Ground state of 7 logarithmic charges on the interval (0, 1) beside 2 fixed charges

7 classical unit charges move on the interval (0, 1), with the pair energy −ln|x − x′|. Each also has the energy U(x) = −(3/2) ln|x| − 3 ln|x − 1|, from a charge 3/2 fixed at 0 and a charge 3 fixed at 1. Find the lowest energy E₀, and how close small clusters come to it from below.

Bounds are rounded outwards (lower ones down, upper ones up). Gaps come from the printed bounds.

With the order fixed, every term is convex, so the energy lies above its tangent plane and a stationary point is that sector's minimum. Following Stieltjes, let y = Π(x − x_i). The force on x_i from the other mobile charges is y″/(2y′), and must equal U′ = −(3/2)/x − 3/(x − 1). So (x² − x)y″ + (9x − 3)y′ vanishes at all 7 zeros of y, and is a multiple of y. The leading power fixes the factor as 105.

The operator acts as x ↦ 9x − 3, x² ↦ 20x² − 8x, x³ ↦ 33x³ − 15x², x⁴ ↦ 48x⁴ − 24x³, x⁵ ↦ 65x⁵ − 35x⁴, x⁶ ↦ 84x⁶ − 48x⁵, x⁷ ↦ 105x⁷ − 63x⁶. Matching powers from the top, each coefficient is the one before times −3, −6/5, −35/57, −1/3, −3/17, −1/12, −1/35, so y is proportional to the shifted Jacobi polynomial 3230x⁷ − 9690x⁶ + 11628x⁵ − 7140x⁴ + 2380x³ − 420x² + 35x − 1, with zeros at 0.057, 0.147, 0.268, 0.41, 0.562, 0.71, 0.846.

The energy needs only symmetric functions. The discriminant Π(x_i − x_j)² is 2⁻¹·5⁻⁶·11⁵·17⁻⁸·19⁻¹⁰, while |y(0)| = 2⁻¹·5⁻¹·17⁻¹·19⁻¹ and |y(1)| = 5⁻¹·11·17⁻¹·19⁻¹. So
E₀ = 2 ln 2 + 7.5 ln 5 − 5.5 ln 11 + 8.5 ln 17 + 9.5 ln 19,
which lies between 52.323138 and 52.323139.

Cluster bounds, for comparison. Averaging over all subsets of m charges, E is 42/(m(m − 1)) times the mean energy of a subset in the weaker field tU, with t = (m − 1)/6. The same equation gives a subset's minimum. The last column is the gap per pair, relative to the unit coupling.
m | t | polynomial | best positions | minimum | factor | lower bound | gap
2 | 1/6 | 35x² − 30x + 3 | 0.116, 0.742 | 1.82059 | 21 | 38.232 | 67%
3 | 1/3 | 35x³ − 45x² + 15x − 1 | 0.089, 0.409, 0.788 | 6.41377 | 7 | 44.896 | 35%
4 | 1/2 | 2261x⁴ − 3876x³ + 2142x² − 420x + 21 | 0.075, 0.278, 0.55, 0.812 | 13.73052 | 7/2 | 48.056 | 20%
5 | 2/3 | 1001x⁵ − 2145x⁴ + 1650x³ − 550x² + 75x − 3 | 0.067, 0.212, 0.41, 0.627, 0.827 | 23.80667 | 21/10 | 49.994 | 11%
6 | 5/6 | … | 0.061, 0.173, 0.325, 0.499, 0.677, 0.838 | 36.66557 | 7/5 | 51.331 | 4.7%